A random-field ferromagnet on the triangular tube, repeating every 21 sites

The infinite triangular tube has sites (0,0,0), (0,1,0), (0,0,1), repeated with period (1,0,0), with metric R² = x² + y² + yz + z². Spins σ = ±1 have H = −Σ J σσ′ − Σ η σ, with bonds on the pairs at R² = 1. The couplings have period (7,0,0). A cell's sites are a (0,0,0), b (1,0,0), c (2,0,0), d (3,0,0), e (4,0,0), f (5,0,0), g (6,0,0), h (0,1,0), i (1,1,0), j (2,1,0), k (3,1,0), l (4,1,0), m (5,1,0), n (6,1,0), o (0,0,1), p (1,0,1), q (2,0,1), r (3,0,1), s (4,0,1), t (5,0,1), u (6,0,1). Two letters name a bond, which may cross into the next cell. Unless listed, J = 1 and η = 0.

Sample 1: η = −1 on j, s; η = 1 on u; η = −2 on b; η = 2 on h; η = 3 on k; η = −4 on l; η = 4 on c, e.
Sample 2: η = −1 on p; η = 1 on c, l, n, s; η = −2 on b, d; η = 2 on f, m; η = −3 on g; η = −4 on o; η = 4 on i, j.
Sample 3: η = −1 on c, e, s; η = −2 on d; η = −4 on k, o; η = 4 on f, r.
Sample 4: η = −1 on a, b, j; η = 1 on e, s; η = −2 on t; η = 2 on g, h; η = −3 on l; η = 3 on d, m, n, u; η = −4 on o, p, r; η = 4 on c, k, q.

Bound each sample's ground-state energy per cell, E₀, over all configurations of the infinite lattice.

Per cell, E = −S + 2W, where S is the sum of the strengths |J| and |η|, and W is that sum over the broken (positive) terms. A path of bonds between opposite fields, written [a…b], must break a bond or an end's field. If such paths are weighted so that those through each term add to at most its strength, their total weight is at most W. Those tried here repeat no letter and have at most 6 terms.

Sample 1 has S = 64. Its shortest candidates have 3 terms ([bc], [cj], [el], [es], [jk], [kl]), and the best weights give W ≥ 5. Breaking bc, el, es, kl, j in every cell (a single letter is a field) would pay for these, but gives [bih] no break. Allowing up to 4, 5 terms (15, 53 candidates) gives 7, 8.
The certificate puts weight 1 on [bc], [cj], [es], [el], [kl], [bah], [efml], [lstu]. So E₀ ≥ −64 + 2·8 = −48.
Setting σ = +1 on the whole cell breaks b, j, l, s, so W = 8 and E₀ = −48. The shortest paths proved 63% of W.

Sample 2 has S = 70. Its shortest candidates have 3 terms ([bc], [bi], [cd], [fg], [gn], [ip]), and the best weights give W ≥ 5. Breaking bi, fg, gn, ip, c in every cell would pay for these, but gives [bcj] no break. Allowing up to 4, 5 terms (28, 104 candidates) gives 10, 11.
The certificate puts weight 1 on [bi], [bc], [fg], [gn], [ip], [dkl], [des], [iho], [ftuo], [gunm], [jqpo]. So E₀ ≥ −70 + 2·11 = −48.
Setting σ = −1 only on a, b, g, h, n, o, p, u breaks bc, bi, fg, hi, ip, mn, pq, tu, d, n, so W = 11 and E₀ = −48. The shortest paths proved 45% of W.

Sample 3 has S = 63. Its shortest candidates have 3 terms ([dr], [ef], [kr], [rs]), and the best weights give W ≥ 4. Breaking dr, ef, kr, rs in every cell would pay for these, but gives [cqr] no break. Allowing up to 4, 5 terms (13, 38 candidates) gives 6, 8.
The certificate puts weight 1 on [dr], [ef], [kr], [rs], [cqr], [ftuo], [fmlk], [fgao]. So E₀ ≥ −63 + 2·8 = −47.
Setting σ = +1 only on r breaks dr, kr, qr, rs, f, so W = 8 and E₀ = −47. The shortest paths proved 50% of W.

Sample 4 has S = 92. Its shortest candidates have 3 terms ([ag], [ah], [bc], [cj], [dr], [el], [ho], [jk], [jq], [kl], [kr], [lm], [ls], [mt], [ou], [pq], [qr], [rs], [st], [tu]), and the best weights give W ≥ 15. Breaking bc, dr, el, ho, kl, kr, lm, mt, ou, pq, qr, tu, a, j, s in every cell would pay for these, but gives [bih] no break. Allowing up to 4, 5 terms (66, 224 candidates) gives 17, 18.
The certificate puts weight 1 on [ag], [dr], [el], [jq], [kr], [kl], [lm], [mt], [ou], [pq], [qr], [rs], [tu], [bih], [cbp], [hao], [nho], [cjip]. So E₀ ≥ −92 + 2·18 = −56.
Setting σ = −1 only on a, b, h, i, o, p breaks ag, bc, hn, ij, ou, pq, h, j, l, r, t, so W = 18 and E₀ = −56. The shortest paths proved 83% of W.

All this took 0.2 s, with the cell's paths already listed.